A quantum dot of 17 unit cubes in three layers

Layer 1:
· · · A
B C D E
F G H ·
I · · ·

Layer 2:
· · · ·
· J K ·
· L M ·
· · N ·

Layer 3:
· · · ·
· · O ·
· · P ·
· · Q ·

Layers are stacked along z, with x to the right and y up the page. Bound the lowest eigenvalue λ of the continuum −∇² in the union of A to Q, with ψ = 0 on its surface. Then bound the probabilities of some well-occupied cubes.

Bounds, including those on probabilities, are rounded outwards (lower ones down, upper ones up). Gaps and the probabilities' ranges come from the printed bounds.

Enlarging the dot lowers λ, so the enclosing 4×4×3 box gives λ ≥ π²(1/16 + 1/16 + 1/9) ≥ 2.330. The ball of the same volume 17, with a radius just under 1.5951, lies lower too (Faber–Krahn), so λ ≥ π²/1.5951² ≥ 3.879. Along a wall-to-wall chord of length ℓ, the kinetic energy is at least π²/ℓ² per unit probability. Summed over the axis-parallel chords through a point, 1/ℓ² is 1/16 + 1/9 + 1/4 = 61/144 in D; 1/9 + 1/9 + 1/4 = 17/36 in H, K and M; 1/16 + 1/4 + 1/4 = 9/16 in C; 1/9 + 1/4 + 1/4 = 11/18 in G; 1/4 + 1/4 + 1/4 = 3/4 in J and L; 1/16 + 1/9 + 1 = 169/144 in B; and no less in A, E, F, I, N, O, P and Q. So λ ≥ 61π²/144 ≥ 4.180.

A plane section, which costs at least its own lowest level (certified separately), can replace two of the chords. Each cube then pays for its section and for the chord normal to it.

normal | sections and their lower bounds | a cheapest cube | λ ≥
x | DHKMNOPQ 2.72; CGJL 4.93; BFI 10.96; AE 12.33 | D: 2.72 + π²/16 | 3.33
y | BCDEJKO 4.30; FGHLMP 4.48; NQ 12.33; A, I 19.73 | B: 4.30 + π²/9 | 5.39
z | ABCDEFGHI 3.41; JKLMN 4.69; OPQ 10.96 | D: 3.41 + π²/9 | 4.50

The inscribed 2×2×2 box CDGHJKLM gives λ ≤ 3π²/4 ≤ 7.403. A better trial state mixes the normalized ground states of three boxes, each extended by zero: u₁ on CDGHJKLM (2×2×2, level 7.403), u₂ on BCDFGH (3×2×1, level 13.44) and u₃ on KMNOPQ (1×3×2, level 13.44). Where they overlap, (∫uᵢuⱼ, ∫∇uᵢ·∇uⱼ) is (0.486, 2.94) for u₁u₂; (0.154, 0.170) for u₁u₃. These are rounded to the safe side, and ψ = 10u₁ + u₂ + 2u₃ has ∫ψ² ≥ 120.88 and ∫|∇ψ|² ≤ 873.1, so λ ≤ 7.223.

Hersch's method gives each shared face its own number p, and adds p∫ψ² over that face to the energy on one side and −p∫ψ² on the other, which changes nothing in total. Each cube then separates into intervals with these Robin coefficients at their ends (∞ at walls), and λ is at least the lowest cube's level. The table gives each interval's two coefficients and its ground state, with rounded constants and coordinates measured within the cube, and adds up the exact levels, each rounded down.

cube | x ends: ground state | y | z | level ≥
A | (∞, ∞): sin(πx) | (−3.6, ∞): sinh(3.59(1−y)) | (∞, ∞): sin(πz) | 9.86 − 12.93 + 9.86 = 6.79
B | (∞, −2.5): sinh(2.46x) | (0.1, ∞): sin(1.63(1−y)) | (∞, ∞): sin(πz) | −6.08 + 2.66 + 9.86 = 6.44
C | (2.5, 0.1): sin(1.20x + 0.45) | (−0.1, ∞): sin(1.50(1−y)) | (∞, 0.1): sin(1.63z) | 1.45 + 2.26 + 2.66 = 6.37
D | (−0.1, 3.1): sin(1.13(1−x) + 0.35) | (0, ∞): cos(πy/2) | (∞, 0.1): sin(1.63z) | 1.28 + 2.46 + 2.66 = 6.40
E | (−3.1, ∞): sinh(3.09(1−x)) | (∞, 3.6): sin(2.53y) | (∞, ∞): sin(πz) | −9.54 + 6.39 + 9.86 = 6.71
F | (∞, −2.2): sinh(2.14x) | (3.6, −0.1): sin(1.17y + 0.31) | (∞, ∞): sin(πz) | −4.58 + 1.37 + 9.86 = 6.65
G | (2.2, 0.1): sin(1.17x + 0.49) | (∞, 0.1): sin(1.63y) | (∞, 0): sin(πz/2) | 1.36 + 2.66 + 2.46 = 6.48
H | (−0.1, ∞): sin(1.50(1−x)) | (∞, 0): sin(πy/2) | (∞, −0.3): sin(1.35z) | 2.26 + 2.46 + 1.82 = 6.54
I | (∞, ∞): sin(πx) | (∞, −3.6): sinh(3.59y) | (∞, ∞): sin(πz) | 9.86 − 12.93 + 9.86 = 6.79
J | (∞, −0.2): sin(1.43x) | (−0.1, ∞): sin(1.50(1−y)) | (−0.1, ∞): sin(1.50(1−z)) | 2.05 + 2.26 + 2.26 = 6.57
K | (0.2, ∞): sin(1.69(1−x)) | (0, ∞): cos(πy/2) | (−0.1, 2.3): sin(1.05(1−z) + 0.43) | 2.85 + 2.46 + 1.09 = 6.40
L | (∞, −0.5): sin(1.17x) | (∞, 0.1): sin(1.63y) | (0, ∞): cos(πz/2) | 1.35 + 2.66 + 2.46 = 6.47
M | (0.5, ∞): sin(1.84(1−x)) | (2.9, 0): cos(1.18(1−y)) | (0.3, 2.2): sin(1.28(1−z) + 0.53) | 3.37 + 1.40 + 1.62 = 6.39
N | (∞, ∞): sin(πx) | (∞, −2.9): sinh(2.88y) | (∞, 1.7): sin(2.22z) | 9.86 − 8.31 + 4.94 = 6.49
O | (∞, ∞): sin(πx) | (−0.2, ∞): sin(1.43(1−y)) | (−2.3, ∞): sinh(2.25(1−z)) | 9.86 + 2.05 − 5.06 = 6.85
P | (∞, ∞): sin(πx) | (1.3, 0.2): cos(1.07y − 0.88) | (−2.2, ∞): sinh(2.14(1−z)) | 9.86 + 1.14 − 4.58 = 6.42
Q | (∞, ∞): sin(πx) | (∞, −1.3): sinh(0.978y) | (−1.7, ∞): sinh(1.55(1−z)) | 9.86 − 0.96 − 2.42 = 6.48

Hence λ ≥ 6.37, set by C, which beats the planes' 5.39. Subdividing tightens this. Each row below uses the optimal p on its grid for the lower bound, and Rayleigh–Ritz with piecewise triquadratic functions for the upper one. Graded parts grow as 1:3:5 from both ends.

parts per side | numbers p | functions | lower | upper | gap/upper | time
1 | 24 | 51 | 6.46 | 6.96 | 7.2% | 8 ms
2 equal | 300 | 703 | 6.61 | 6.87 | 3.8% | 40 ms
4 equal | 2832 | 7071 | 6.72 | 6.84 | 1.8% | 0.5 s
4 graded | 2832 | 7071 | 6.751 | 6.830 | 1.2% | 0.6 s
6 graded | 10044 | 25631 | 6.784 | 6.825 | 0.60% | 7.8 s

Add a potential ±v where the ground state has probability P. As a trial state it gives λ(±v) ≤ λ ± vP, so with λ ≤ 6.825, Hersch's lower bounds on λ(+v) and λ(−v) confine P.

place | v | λ(+v) ≥ | λ(−v) ≥ | proved range of P | best trial state
M | 2 | 7.021 | 6.384 | 9.8% to 22.1% | 15.3%
K | 2 | 6.983 | 6.449 | 7.9% to 18.8% | 13.2%
G | 2 | 6.969 | 6.464 | 7.2% to 18.1% | 12.5%